One qubit and two modes with longitudinal and transverse coupling

With Pauli matrices X, Y, Z and untruncated oscillators a and b, in units of a's quantum,
H = 0.5Z + a†a + b†b + 0.5Z(a + a†) + X(b + b†).
Bound the ground energy E from below, by sums of squares and by constraints on the ground state's moments.

Bounds are rounded outwards (lower ones down, upper ones up). Gaps and percentages come from the printed numbers, unless stated otherwise.

H is real and commutes with Z(−1)^(b†b). A Ritz state with up to 12 quanta gives E ≤ −1.2577154, which is S ≈ 0.758 below the uncoupled level at −0.500. Dropping the squares A†A with A = 0.5Z + a and A†A with A = X + b leaves −1.25 + 0.5Z, so E ≥ −1.7500, a gap of 0.65 S.

Any other squares A†A may be dropped too, if what remains acts on the qubit alone. Letting A combine a, a†, b, b† and qubit operators of the same symmetry gives −1.4917, closing 52% of that gap. Further terms in A, the best pair first, with the runners-up in brackets:
iYb and iYb†: −1.3520, 81% closed (in their place, the pair with iYa would reach about −1.3520 and that with Xb −1.4164).
Xb and Xb†: −1.2857, 94% closed (in their place, the pair with Zb would reach about −1.3004 and that with Za −1.3475).

Pruned and rounded, such a certificate is H = R + Σ Qᵢⱼvᵢ†vⱼ, with Q positive semidefinite and given by its lower triangle:
v = (1, Z, a, a†, Xb, Xb†, iYb, iYb†),
Q = [0.133; 0.286, 1.053; −0.044, 0.341, 0.969; 0.044, 0.159, 0, 0.031; 0.035, −0.146, −0.026, −0.043, 0.217; 0.013, 0.132, 0.043, 0.026, −0.075, 0.035; 0.286, 0.795, 0.025, 0.127, −0.036, 0.076, 0.699; 0.008, 0.157, 0.127, 0.025, −0.076, 0.036, 0.075, 0.049].
Expanding reproduces H's terms with oscillators, for example:
Za: 0.341 + 0.159 = 0.5
Xb: 0.035 + 0.013 + 0.795 + 0.157 = 1
a†a: 0.969 + 0.031 = 1
b†b: 0.217 + 0.035 + 0.699 + 0.049 = 1
a: −0.044 + 0.044 = 0
iYb: 0.286 − 0.008 − 0.146 − 0.132 = 0
b²: −0.075 + 0.075 = 0
Xab: 0.043 − 0.043 = 0
Xb†a: −0.026 + 0.026 = 0
iYab: −0.127 + 0.127 = 0
What remains is R = −1.301, so E ≥ −1.301. This short version closes 91% of the first gap.

Allowing every A that is linear in the oscillators is the same as minimizing ⟨H⟩ over moments of degree 2 with all ⟨A†A⟩ ≥ 0, and gives −1.2847. An eigenstate also has ⟨[H, O]⟩ = 0, which that optimum violates. For example, with shares from unrounded bounds:
[H, Xb] = −1 − Xb + iYb + i(Yab + Ya†b) has the mean 0.098. Imposed alone, it closes 22% of what is left.
[H, iYb] = −Z + Xb − iYb + Xab + Xa†b − 2(Zb² + Zb†b) has the mean 0.073. Imposed alone, it closes under 1% of what is left.
[H, Za] = −0.5 − Za − 2i(Yab + Yb†a) has the mean 0.016. Imposed alone, it closes under 1% of what is left.
A ground state has ⟨O†[H, O]⟩ ≥ 0 as well, since O cannot lower its energy. The cases that limit the fourth moments are
O = a²: ⟨Za†²a + 2a†²a²⟩ ≤ 0.
O = ab: ⟨Xa†b†a + 0.5Za†b†b + 2a†b†ab⟩ ≤ 0.
O = b²: ⟨2Xb†²b + 2b†²b²⟩ ≤ 0.

In the table O runs over the products whose commutator fits the degree, and ⟨Oᵢ†[H, Oⱼ]⟩ is a positive matrix.
constraints | moments | lower bound | gap/S | time
degree 2: squares | 17 | −1.2847 | 0.036 | 10 ms
and [H, O] | 17 | −1.2698 | 0.016 | 10 ms
and O†[H, O] | 17 | −1.2698 | 0.016 | 20 ms
degree 4: squares alone | 75 | −1.2847 | 0.036 | 40 ms
and O†[H, O] for O = a², ab, b² | 75 | −1.2593 | 0.0021 | 30 ms
and [H, O] | 75 | −1.25827 | 7.3e-4 | 40 ms
and O†[H, O] | 75 | −1.2577193 | 5.1e-6 | 70 ms
Squares of degree 4 alone gain nothing, as their quartic terms cannot cancel. The solver's residuals are bounded with the ground state's ‖aᵏψ‖ ≤ 0.5ᵏ and ‖bᵏψ‖ ≤ 1, which follow from taking those powers for O. Maximizing ⟨H⟩ under the last row's constraints gives E ≤ −1.25748 with no trial state.

With ⟨H⟩ held below the Ritz bound, the sixth row encloses these moments of the equal mixture of ground states:
moment | first row's optimum (uncertified) | proved
⟨Z⟩ | −0.542 | [−0.563, −0.556]
⟨Za⟩ | −0.241 | [−0.247, −0.243]
⟨Xb⟩ | −0.744 | [−0.683, −0.677]
⟨a²⟩ | 0.120 | [0.121, 0.124]
⟨a†a⟩ | 0.092 | [0.092, 0.096]
⟨b†b⟩ | 0.623 | [0.530, 0.537]